Ising model on the square lattice: how to share the energy among clusters

The infinite square lattice consists of the integer points (x, y), with metric R² = x² + y². Each site has a spin σ = ±1, and H = Σ J σᵢσⱼ − Σ h σᵢ, counting each pair once, with couplings labelled by symmetry class.

class | R² | example | pairs per site
1 | 1 | (0,0) to (1,0) | 2
3 | 4 | (0,0) to (2,0) | 2
4 | 5 | (0,0) to (2,1) | 4

Bound the ground-state energy per site, E₀, for (J₁, J₃, J₄, h) = (6, −1, −2, 10), (4, −1, −1, 8) and (−5, 2, 4, 15).

With spatial averages M = ⟨σ⟩ and C = ⟨σᵢσⱼ⟩, the energy per site is E = 2J₁C₁ + 2J₃C₃ + 4J₄C₄ − hM. If a cluster's energy ε averages to E over its symmetry images, then E₀ ≥ min ε. Equal shares divide each coefficient by the number of such terms in the cluster. Optimized shares, from a linear program, move weight between terms that are congruent under the lattice's symmetries. Consistent marginals also allow differences of congruent products that are not in H, which average to zero too. Every bound is checked exactly on all states. The clusters need not be nested, and a site's letter also stands for its value.

sites | cluster | terms in M, C₁, C₃, C₄ | states up to symmetry
5 | a (0,−1), b (−2,0), c (0,0), d (2,0), e (0,1) | 5, 2, 3, 4 | 18
6 | a (0,0), b (2,0), c (0,1), d (2,1), e (0,2), f (2,2) | 6, 4, 5, 4 | 24
9 | a (0,0), b (1,0), c (2,0), d (0,1), e (1,1), f (2,1), g (0,2), k (1,2), l (2,2) | 9, 12, 6, 8 | 102
10 | a (0,−1), b (2,−1), c (0,0), d (1,0), e (2,0), f (0,1), g (1,1), k (2,1), l (0,2), m (2,2) | 10, 11, 8, 10 | 288
12 | a (0,−1), b (1,−1), c (−1,0), d (0,0), e (1,0), f (2,0), g (−1,1), k (0,1), l (1,1), m (2,1), o (0,2), p (1,2) | 12, 16, 8, 16 | 570

The 5-site cluster can be checked by hand. The table below lists its states up to symmetry, with their sums of the terms in M, C₁, C₃, C₄, and their energies.
For (6, −1, −2, 10), equal shares for (M, C₁, C₃, C₄) are (−2, 6, −2/3, −2), which gives ε₁ ≥ −76/3. Adding −(9/5)(a + e) + (33/10)(b + d) − 3c − (61/30)(bc + cd) + (61/15)ae, which averages to 0, gives ε₁′ ≥ −56/5.
For (4, −1, −1, 8), equal shares are (−8/5, 4, −2/3, −1), which gives ε₂ ≥ −242/15. Adding −(4/5)(a + e) + 2(b + d) − (12/5)c − (14/15)(bc + cd) + (28/15)ae, which averages to 0, gives ε₂′ ≥ −38/5.
For (−5, 2, 4, 15), equal shares are (−3, −5, 4/3, 4), which gives ε₃ ≥ −91/3. Adding −(5/2)(a + e) − (3/4)(b + d) + (13/2)c − (37/12)(bc + cd) + (37/6)ae, which averages to 0, gives ε₃′ ≥ −15.

abcde | sums of its terms | 3ε₁ | 5ε₁′ | 15ε₂ | 5ε₂′ | 3ε₃ | ε₃′
+++++ | 5, 2, 3, 4 | −24 | −40 | −90 | −30 | −15 | −5
++++− | 3, 0, 1, 0 | −20 | −56 | −82 | −38 | −23 | −15
+++−+ | 3, 2, 1, 0 | 16 | 14 | 38 | 2 | −53 | −10
+++−− | 1, 0, −1, 0 | −4 | −42 | −14 | −26 | −13 | −4
++−++ | 3, −2, −1, 4 | −76 | −56 | −242 | −38 | 47 | 15
++−+− | 1, 0, −3, 0 | 0 | 48 | 6 | 34 | −21 | −15
++−−+ | 1, −2, 1, 0 | −44 | −56 | −154 | −38 | 25 | 3
++−−− | −1, 0, −1, 0 | 8 | 8 | 34 | 14 | 5 | −11
+−+−+ | 1, 2, −1, −4 | 56 | 68 | 166 | 34 | −91 | −15
+−+−− | −1, 0, −3, 0 | 12 | −28 | 54 | −14 | −3 | 7
+−−−+ | −1, −2, 3, −4 | −12 | −56 | −66 | −38 | 3 | −9
+−−−− | −3, 0, 1, 0 | 16 | −32 | 62 | −6 | 31 | −7
−+++− | 1, −2, 3, −4 | −24 | −4 | −114 | −22 | −15 | 5
−++−− | −1, −2, 1, 0 | −32 | −30 | −106 | −30 | 43 | 32
−+−+− | −1, 2, −1, −4 | 68 | 220 | 214 | 130 | −73 | −15
−+−−− | −3, 2, 1, 0 | 52 | 140 | 182 | 90 | 1 | 5
−−+−− | −3, −2, −1, 4 | −40 | −56 | −98 | −38 | 101 | 59
−−−−− | −5, 2, 3, 4 | 36 | 60 | 150 | 50 | 75 | 25

For (6, −1, −2, 10), take σ = −1 only where 2x + y ≡ 0, 1 mod 4 (4-site cell). Its moments (M, C₁, C₃, C₄) are (0, −1/2, 0, 1/2), so E₀ ≤ −10. The table gives a lowest state of each cluster under equal shares, and its lower bounds. Gaps, in brackets, are relative to the ordering energy (a uniformly random configuration’s energy minus this one’s), 10. An entry “same” repeats the bound to its left.

sites | lowest state | equal | optimized | marginals
5 | ++−++ | −76/3 (153%) | −56/5 (12%) | same
6 | +−−++− | −98/5 (96%) | −56/5 (12%) | same
9 | ++++−++++ | −124/9 (38%) | −72/7 (2.9%) | −10
10 | +−−+++−−−+ | −684/55 (24%) | −32/3 (6.7%) | −10
12 | ++++−++−++++ | −32/3 (6.7%) | −10 | same

So E₀ = −10. On 5 sites equal shares pick ++−++, which, averaged over the cluster's symmetries, gives ⟨ae⟩ = 1 but ⟨bc⟩ = −1, although these are congruent. On 9 sites optimized shares still allow ++++−++++ (2/7), ++−−++++− (4/7) and +−+−+−+−+ (1/7), which give ⟨ae⟩ = −1/7 but ⟨bd⟩ = 3/7.

For (4, −1, −1, 8), take σ = −1 only where 2x + y ≡ 0 mod 4 (4-site cell). Its moments are (1/2, 0, 1/2, 1/2), so E₀ ≤ −7. Gaps, in brackets, are relative to the ordering energy, 7.

sites | lowest state | equal | optimized | marginals
5 | ++−++ | −242/15 (130%) | −38/5 (8.6%) | same
6 | +−−++− | −58/5 (66%) | −38/5 (8.6%) | same
9 | ++++−++++ | −86/9 (37%) | −50/7 (2.0%) | −7
10 | +++−+−+−++ | −467/55 (21%) | −22/3 (4.8%) | −7
12 | ++++−++−++++ | −22/3 (4.8%) | −7 | same

So E₀ = −7. On 5 sites equal shares pick ++−++, which gives ⟨c⟩ = −1 but ⟨a⟩ = 1.

For (−5, 2, 4, 15), take σ = −1 only where y ≡ 0, 1 mod 4 (4-site cell). Its moments are (0, 1/2, 0, −1/2), so E₀ ≤ −13. Gaps, in brackets, are relative to the ordering energy, 13.

sites | lowest state | equal | optimized | marginals
5 | +−+−+ | −91/3 (133%) | −15 (15%) | same
6 | +−+−+− | −134/5 (106%) | −15 (15%) | same
9 | ++++++−−− | −18 (38%) | −15 (15%) | −95/7 (4.4%)
10 | +−++−++−+− | −1043/55 (46%) | −161/11 (13%) | −95/7 (4.4%)
12 | ++−++−−++−++ | −18 (38%) | −15 (15%) | −13

So E₀ = −13. On 9 sites optimized shares still allow +++++−+−− (1/3), ++++−−+−− (1/3) and ++−+++−++ (1/3), which give ⟨abegk⟩ = −1/3 but ⟨abcdf⟩ = −1.

The linear programs for the two largest clusters took 0.2 s on 10 sites and 0.3 s on 12 sites.